Seven quantum particles joined as a network of 10 bonds: bounds from springs

Seven distinguishable particles of mass 1 move in the two-dimensional continuum at zero total momentum. They are bonded along 12, 14, 15, 16, 17, 23, 24, 25, 36, 37, and H = Σpᵢ²/2mᵢ + Σ_bonds v(r), with ħ = 1. Bound the ground-state energy E for v = −1/r and v = r.

Bounds are rounded outwards (lower ones down, upper ones up), and the constants in their formulas in the safe direction. Percentages come from the printed numbers.

If the kinetic energy is at least Σap², with each p conjugate to its bond, then E is at least the sum of the lowest levels e(a) of ap² + v. The naive split divides each particle's 1/2m equally among its bonds. Any springs kr²/2 on the bonds give a split that wastes nothing: if their ground state has ⟨r²⟩ = D on a bond, then a = kD²/2 and p = Σₗ⟨rₗ·r⟩pₗ/⟨r²⟩ (optimized Hall–Post). In the tables D, a and e are rounded down in turn, and sums count each bond of a row. For k = 1 the normal modes' z = ω² solve (z − 2)²(z − 5)(z³ − 11z² + 34z − 28) = 0, and are 1.32, 2, 2, 3.36, 5, 6.32, so Σω = ΣD ≈ 10.56.
bonds | naive a | D | a
12 | 1/10 + 1/8 = 9/40 | 0.880829 | 0.387929
14, 15 | 1/10 + 1/4 = 7/20 | 1.048456 | 0.549629
16, 17 | 1/10 + 1/4 = 7/20 | 1.080583 | 0.583829
23 | 1/8 + 1/6 = 7/24 | 1.041512 | 0.542373
24, 25 | 1/8 + 1/4 = 3/8 | 1.067034 | 0.569280
36, 37 | 1/6 + 1/4 = 5/12 | 1.122720 | 0.630250

For v = −1/r, scaling gives e(a) = −1/a. The best springs obey k ∝ 1/D^(3/2), solved by iteration (0.06 s) and rounded.
bond | naive e | e at k = 1 | tuned k | D | a | e
12 | −4.445 | −2.578 | 1 | 0.9842 | 0.4843 | −2.065
14 (×2) | −2.858 | −1.820 | 0.71 | 1.2370 | 0.5432 | −1.841
16 (×2) | −2.858 | −1.713 | 0.6 | 1.3882 | 0.5781 | −1.730
23 | −3.429 | −1.844 | 0.68 | 1.2769 | 0.5543 | −1.805
24 (×2) | −2.667 | −1.757 | 0.69 | 1.2596 | 0.5473 | −1.828
36 (×2) | −2.400 | −1.587 | 0.53 | 1.4973 | 0.5941 | −1.684
Summing over bonds gives E ≥ −29.440 (naive), −18.176 (k = 1) and −18.036 (tuned k). Parabolas α + 1.1 kr²/2 that touch v lie above it, so envelope theory gives Σα + Σω ≤ −13.527 + 8.601 × √1.1, and E ≤ −4.506. A Gaussian with variances sD has ⟨H⟩ ≤ 2.1502/s − 11.035/√s, so E ≤ −14.158 at s = 0.152. Write it as exp(−ρ²/4s). Any function of this hyperradius ρ sees at most −0.71674∇² − 35.777/ρ in 12 dimensions, the operator that reproduces those terms, so E ≤ −14.759.
Thus −18.036 ≤ E ≤ −14.759. Relative to the best upper bound, the three splits fall short by 99%, 23% and 22%, and the envelope misses by 69%. Tuning the springs closes 4% of the gap left at k = 1.

For v = r, scaling gives e(a) ≥ 1.73721 a^(1/3). The best springs obey k ∝ 1/√D, solved by iteration (0.06 s) and rounded.
bond | naive e | e at k = 1 | tuned k | D | a | e
12 | 1.056 | 1.26697 | 1 | 0.908378 | 0.412575 | 1.29326
14 (×2) | 1.224 | 1.42301 | 0.91 | 1.097215 | 0.547765 | 1.42140
16 (×2) | 1.224 | 1.45193 | 0.89 | 1.144296 | 0.582688 | 1.45098
23 | 1.152 | 1.41672 | 0.91 | 1.093489 | 0.544051 | 1.41818
24 (×2) | 1.252 | 1.43977 | 0.9 | 1.117986 | 0.562451 | 1.43399
36 (×2) | 1.297 | 1.48944 | 0.87 | 1.197526 | 0.623819 | 1.48435
Summing over bonds gives E ≥ 12.202 (naive), 14.29199 (k = 1) and 14.29288 (tuned k). Parabolas α + 1.07 kr²/2 that touch v lie above it, so envelope theory gives Σα + Σω ≤ 5.171 + 10.034 × √1.07, and E ≤ 15.551. A Gaussian with variances sD has ⟨H⟩ ≤ 2.5084/s + 13.206 √s, so E ≤ 14.347 at s = 0.525. Functions of its hyperradius see at most −0.83614∇² + 3.8925 ρ in 12 dimensions, so E ≤ 14.334.
Thus 14.29288 ≤ E ≤ 14.334. Relative to the best upper bound, the three splits fall short by 15%, 0.29% and 0.29%, and the envelope misses by 8.5%. Tuning the springs closes 2% of the gap left at k = 1.